Weighted Anderson clusters for the spin-1 Heisenberg ladder with decorated rungs

Each cell n ∈ ℤ has spins aₙ, bₙ and cₙ of length 1 (ħ = 1), and

H = Σₙ [aₙ·aₙ₊₁ + cₙ·cₙ₊₁ + 2 (aₙ·bₙ + bₙ·cₙ)].

Bound the ground-state energy per cell, e, by sharing each coupling among its copies in a finite cluster, equally and then optimally.

Gaps and percentage ranges come from the printed, rounded bounds, and the ranges are rounded outwards (lower ends down, upper ends up).

If the translates of K add up to H, then e is at least K's lowest level. All bounds are verified and rounded outwards. On the consecutive sites b₁, c₁, a₂, b₂, c₂, a₃ (written b₁…a₃), equal shares give

K = a₂·a₃ + c₁·c₂ + 2 a₂·b₂ + b₁·c₁ + b₂·c₂.

The lowest sectors of K begin at −8.783 for total spin 0 (15 multiplets), −8.541 for 1 (36), −7.659 for 2 (40) and −5.670 for 3 (29). So e ≥ −8.783.

The lowest multiplet has ⟨b₁·c₁⟩ = −1.65 and ⟨b₂·c₂⟩ = −1.33. To first order, moving part of a positive coupling to a copy with a higher mean raises the level. Optimizing and rounding gives

K = a₂·a₃ + c₁·c₂ + 2 a₂·b₂ + 2 b₂·c₂.

The lowest sectors of K begin at −8.6194 for total spin 0, −8.6194 for 1, −8.6194 for 2 and −7.069 for 3. So e ≥ −8.620. These shares leave b₁ out altogether.

Matrix-product states of bond dimension χ give e ≤ −7.276 (χ = 2), −7.640 (χ = 4), −7.817 (χ = 8), −7.839 (χ = 16), −7.853 (χ = 32) and −7.854 (χ = 48). For 7 of the 11 clusters tried, picked by their results, the table has the lower bound with equal shares, that level's total spin, and the bound with optimized shares. A gap is the distance to −7.854 as a fraction of |e| ≈ 7.854.

cluster | spins | states | equal shares | total spin | gap | optimized | gap | time
c₁…a₃ | 5 | 243 | −8.620 | 1 | 9.8% | −8.620 | 9.8% | 0.01 s
a₁…c₂ | 6 | 729 | −8.618 | 0 | 9.7% | −8.618 | 9.7% | 0.02 s
a₁…a₃ | 7 | 2187 | −8.309 | 1 | 5.8% | −8.283 | 5.5% | 0.1 s
b₁…b₃ | 7 | 2187 | −8.635 | 1 | 9.9% | −8.508 | 8.3% | 0.05 s
c₁…c₃ | 7 | 2187 | −8.309 | 1 | 5.8% | −8.283 | 5.5% | 0.1 s
c₁…a₄ | 8 | 6561 | −8.256 | 0 | 5.1% | −8.172 | 4.0% | 0.2 s
a₁…c₃ | 9 | 19683 | −8.085 | 1 | 2.9% | −8.028 | 2.2% | 0.8 s

So −8.028 ≤ e ≤ −7.854. The lower bound comes from the row a₁…c₃, whose shares are listed below. The cluster b₁…b₃, which cuts a₁·a₂, c₀·c₁, a₁·b₁ on the left and a₃·a₄, c₂·c₃, b₃·c₃ on the right, leaves an optimized gap of 0.654, which is 1.5 times the 0.429 of a₁…a₃, which cuts a₀·a₁, c₀·c₁ on the left and a₃·a₄, c₂·c₃, a₃·b₃ on the right. On a₁…a₃ optimizing gains 0.026. With the rest kept equal, reweighting aₙ·aₙ₊₁ alone recovers 13% of the unrounded gain; aₙ·bₙ and bₙ·cₙ alone, 99.5% (separate gains need not add up).

On a₁…c₃, the rounded shares below, listed from left to right, prove e ≥ −8.028. At the optimum, some state of the lowest level gives all copies of a term one mean. The means are uncertified.

term | copies' means at equal shares | new shares | common mean at the optimum | trial state
aₙ·aₙ₊₁ | −1.19, −1.19 | 0.5, 0.5 | −1.139 | −1.035
cₙ·cₙ₊₁ | −1.19, −1.19 | 0.5, 0.5 | −1.139 | −1.035
aₙ·bₙ | −1.46, −1.37, −1.46 | 0.3, 1.4, 0.3 | −1.437 | −1.446
bₙ·cₙ | −1.46, −1.37, −1.46 | 0.3, 1.4, 0.3 | −1.437 | −1.446

The classical energy is −6, so fluctuations deepen it by 30.9 to 33.8%. Linear spin-wave theory gives −7.6956, above [−8.028, −7.854].

With coupling J on aₙ·bₙ and bₙ·cₙ, the cluster b₁…a₃ has these rounded best shares. The upper bounds use χ ≤ 16.

J | equal-share bound | shares of bₙ·cₙ | e ≥ | e ≤
0.5 | −4.621 | 0, 0.5 | −4.614 | −3.731
1 | −5.871 | 0, 1 | −5.831 | −5.020
3 | −11.877 | 0, 3 | −11.527 | −10.760
4 | −15.052 | 0, 4 | −14.473 | −13.716